An infinite zigzag chain of BeH, with a cell of 4.5 bohr and model ions

The chain runs along x with period a = 4.5 bohr, and each cell holds Be at (0, 0.7, 0) and H at (1/2, −0.7, 0), given as (x/a, y, z) with y and z in bohr. The atoms are clamped model ions, with Z = 2, r_c = 1 for Be, and Z = 1, r_c = 0 for H (a bare nucleus). They repel as point charges, and attract an electron by −Z[erf(2r/r_c + 2) + erf(2r/r_c − 2)]/2r. Electrons, N = 3 per cell, move in all of three-dimensional space with kinetic energy p²/2 and repulsion 1/r (atomic units). Bound the ground-state energy per cell, e, in the limit of long periodic supercells.

Bounds are rounded outwards (lower ones down, upper ones up). Gaps and percentages come from the printed numbers.

From below. Replace the repulsion by erf(r/s)/r with s = 2.1, which is smaller and has a positive Fourier transform. Its energy then lies above its tangent at any reference charge (Onsager). Neutralize each ion by Gaussian clouds ∝ exp(−r²/w²), with the charges Be 1.1 (w = 1.9) + 0.9 (w = 3); H 0.7 (w = 0.41) + 0.3 (w = 0.72). The electrons become independent, and a cloud of charge q adds q erf(r/√(w² + s²))/r to its ion's potential, which makes it short-ranged:

r | 0.6 | 1 | 3 | 4 | 6
Be | 0.28 | −0.31 | −0.12 | −0.040 | −0.0036
H | −1.2 | −0.51 | −0.017 | −0.0022 | ≈ 0

The constants per cell are −N/(s√π) = −0.8060 for the electrons' self-energy, −0.8211 for the clouds', and 0.4790 from the leftover repulsions Σqq′ erfc(d/√(w² + w′² + s²))/d between sites at distance d. They come from these pairs, at unrounded d:

pair | d | number per cell | energy
Be–H | 2.650 | 2 | 0.3715
Be–Be | 4.500 | 1 | 0.1030
H–H | 4.500 | 1 | 0.0010
Be–H | 6.894 | 2 | 0.0024
Be–Be | 9.000 | 1 | 0.0011
others | – | – | 6×10⁻⁶

Neumann walls can only lower the levels, so cut space at a centred tube of cross-section 13 × 12. Outside it the potential exceeds −0.0065, so nothing there lies below the Fermi level, −0.0606. Each screened ion's potential is negative from the walls on, so adding its mirror images lowers the potential inside and makes it periodic. Those bands are certified with 4446 cosine and plane waves, where a Schur complement for the others costs 0.015, and on 32 k-points, where concavity in k costs 0.00071. With both allowances they sum to at least −0.9375, and the occupied ones, with all but the farthest waves' part of that complement, are:

band | parity | near k = 0 | sampled range | electrons | energy
1 | even in z | −0.479 | −0.479 to −0.361 | 2 | −0.8538
2 | even in z | −0.095 | −0.095 to −0.020 | 1 | −0.0794
The energies total −0.9332. Concavity, the farthest waves and rounding take off another 0.0043.

From above. Take Bloch orbitals that vanish on the walls (3995 waves, periodic parts frozen around each of 11 k-points). Confining the electric field to the tube can only raise its energy (Thomson), which bounds the electrostatics by an Ewald sum over mirror images, whose cores only repel. The freezing damps exchange at separation r by no more than a factor 1 − (r/27)², and what lies beyond is negative and dropped.

trial state | kinetic | ions and Hartree ≤ | exchange ≤ | e ≤ | time
unpolarized | 1.0777 | −1.7665 | −0.7230 | −1.411 | 3 s

The lower bound depends on the clouds as follows, each with its own s. The sums list the three constants in the order above, and gaps are relative to the trial state's exchange energy.

clouds | s | constants + bands | e ≥ | gap to −1.411, over 0.7230 | time
points (w = 0) | 2.7 | −0.6269 − 1.0448 + 0.2699 − 0.8346 | −2.237 | 114% | 27 s
Be 2 (w = 2.3); H 1 (w = 0.57) | 2.1 | −0.8060 − 0.8337 + 0.4489 − 0.8947 | −2.086 | 93% | 27 s
Be 1.1 (w = 1.9) + 0.9 (w = 3); H 0.7 (w = 0.41) + 0.3 (w = 0.72) | 2.1 | −0.8060 − 0.8211 + 0.4790 − 0.9375 | −2.086 | 93% | 27 s

At fixed clouds, s trades two losses, measured here in the best trial state: the dropped repulsion erfc(r/s)/r, mirror images included, and the energy of the density's fluctuations about its mean.

s | dropped repulsion | fluctuations | constants + bands | e ≥
0.95 | 0.0811 | 1.13 | −1.7817 − 1.1214 + 0.3054 − 0.2049 | −2.803
1.5 | 0.179 | 0.554 | −1.1284 − 0.9514 + 0.3751 − 0.5098 | −2.215
2.1 | 0.312 | 0.308 | −0.8060 − 0.8211 + 0.4790 − 0.9375 | −2.086
2.6 | 0.436 | 0.207 | −0.6510 − 0.7370 + 0.5814 − 1.3284 | −2.135
3.2 | 0.596 | 0.139 | −0.5289 − 0.6549 + 0.7156 − 1.8002 | −2.269

The walls can also be moved in. The spreads are the electrons' uncertified rms y and z.

tube | potential outside ≥ | e ≥ (Neumann) | spread | e ≤ (Dirichlet) | spread
8 × 7 | −0.12 | −2.185 | 1.71, 1.23 | −1.278 | 1.39, 1.05
11 × 10 | −0.022 | −2.096 | 1.78, 1.26 | −1.396 | 1.61, 1.19
13 × 12 | −0.0065 | −2.086 | 1.72, 1.24 | −1.411 | 1.68, 1.24

So −2.086 ≤ e ≤ −1.411, a gap of 0.225 per electron. Per cell it is 93% of the trial exchange energy and 48% of the upper bound's size. Narrowing the tube to 8 × 7 costs 0.099 below and 0.133 above. At s = 2.1 the two losses make up 46.2% and 45.6% of the gap, and the band sum's allowances 2.3%, which leaves 5.9% for the rest.